Partition function of an Ising spin glass on the complete graph of 7 sites

Spins σ = ±1 on sites a to g have H = −ΣJσσ′ over 21 bonds.
J = 1: ad, ae, af, bd, be, bg, cf, cg, de, eg
J = −1: ab, ac, ag, bc, bf, cd, ce, df, dg, ef, fg
Bound ln Z at kT = 3.

Bounds are rounded outwards (lower ones down, upper ones up), and the gaps between them come from the printed numbers.

As a trial state, keep only the tree ab, bf, bg, cf, df, ef. Correlations multiply along it, with t = tanh(1/3) = 0.3215, so the other bonds' J⟨σσ⟩ are: ac via bf, −t³; ad via bf, −t³; ae via bf, −t³; af via b, t²; ag via b, t²; bc via f, t²; bd via f, t²; be via f, t²; cd via f, t²; ce via f, t²; cg via fb, −t³; de via f, t²; dg via fb, −t³; eg via fb, t³; fg via b, t². Gibbs–Bogoliubov adds (9t² − 4t³)/T to 7 ln 2 + 6 ln cosh(1/3), so ln Z ≥ 5.445. Retuning the tree's correlations gives 5.809, with ef moving most, to −0.83.

If a random tree contains each bond with probability ρ, then H is the mean of tree models with couplings J/ρ, and convexity bounds ln Z from above. With the four trees
ae, be, bf, cf, df, dg
af, be, bg, cd, de, fg
ab, ag, bc, bd, ce, ef
ac, ad, bg, cg, df, eg
equally likely, ln Z ≤ 7 ln 2 + (9/2) ln cosh(4/3) + (3/2) ln cosh(2/3) ≤ 8.347. Over all 16,807 spanning trees, ρ is the effective resistance: 2/7 on every bond. That gives 8.249.

Any n sites can hold Σρ ≤ n − 1, and within that limit the best ρ evens out |J|/ρ. The densest part is the whole graph, with Σ|J| = 21 for six tree bonds. So ln Z ≤ 7 ln 2 + 6 ln cosh(7/6) ≤ 8.249, whatever the signs.

Splitting Z by the relative signs of some spins merges them into one, which feels the sum of their fields. Each line bounds one branch's ln Z with its own best ρ, after any constant ΣJσσ′/T among the merged spins.
a = b: field −2c + 2d + 2e; −1/3 + 6 ln 2 + 5 ln cosh(16/15) ≤ 6.2529
a = −b: field 2f − 2g; 1/3 + 6 ln 2 + 5 ln cosh(14/15) ≤ 6.4121
a = b = g: field −c + d + 3e − f; −1/3 + 5 ln 2 + 4 ln cosh(1) ≤ 4.8676
a = b = −g: field −3c + 3d + e + f; −1/3 + 5 ln 2 + 4 ln cosh(7/6) ≤ 5.3967
a = −b = g: field c − d + e + f; −1/3 + 5 ln 2 + 4 ln cosh(5/6) ≤ 4.3852
a = −b = −g: field −c + d − e + 3f; 1 + 5 ln 2 + 4 ln cosh(1) ≤ 6.2009
a = b = g = f: field 2e; −2/3 + 4 ln 2 + ln cosh(2/3) + 2 ln cosh(1/2) ≤ 2.5537
a = b = g = −f: field −2c + 2d + 4e; 4 ln 2 + ln cosh(4/3) + 2 ln cosh(7/6) ≤ 4.6121
a = b = −g = f: field −2c + 2d; 4 ln 2 + 2 ln cosh(5/6) + ln cosh(2/3) ≤ 3.6065
a = b = −g = −f: field −4c + 4d + 2e; −2/3 + 4 ln 2 + 2 ln cosh(3/2) + ln cosh(4/3) ≤ 4.5242
a = −b = g = f: field 2c − 2d; 4 ln 2 + 2 ln cosh(5/6) + ln cosh(2/3) ≤ 3.6065
a = −b = g = −f: field 2e; −2/3 + 4 ln 2 + ln cosh(2/3) + 2 ln cosh(1/2) ≤ 2.5537
a = −b = −g = f: field −2e; 2 + 4 ln 2 + ln cosh(2/3) + 2 ln cosh(1/2) ≤ 5.2203
a = −b = −g = −f: field −2c + 2d; 4 ln 2 + 2 ln cosh(5/6) + ln cosh(2/3) ≤ 3.6065
The table sums Z over the branches, giving each its own retuned tree for the lower bound. The spins are picked greedily for the upper bound, in an untimed search. Gaps are relative to ln Z − 7 ln 2, which by enumeration is 1.328.
spins merged | ln Z ≥ | ln Z ≤ | gap | time
ab | 6.060 | 7.029 | 73% | 0.07 s
abg | 6.096 | 6.829 | 55% | 0.1 s
abgf | 6.149 | 6.243 | 7.1% | 0.1 s

Of 35 rings of 3 bonds, 13 are frustrated; of 105 rings of 4 bonds, 52 are frustrated. Enumeration gives the levels −11 (×6), −7 (×14), −3 (×22), 1 (×54), … and ln Z = 6.180. Bethe's choice ρ = 1 gives 5.998, which the bounds already show to be too low. At other temperatures, without branching, ln Z is bounded as follows.
T | tree ≥ | exact | reweighted ≤
12 | 4.87 | 4.93 | 5.11
6 | 5.00 | 5.18 | 5.82
3/2 | 9.04 | 9.29 | 14.75
3/4 | 16.15 | 16.47 | 28.70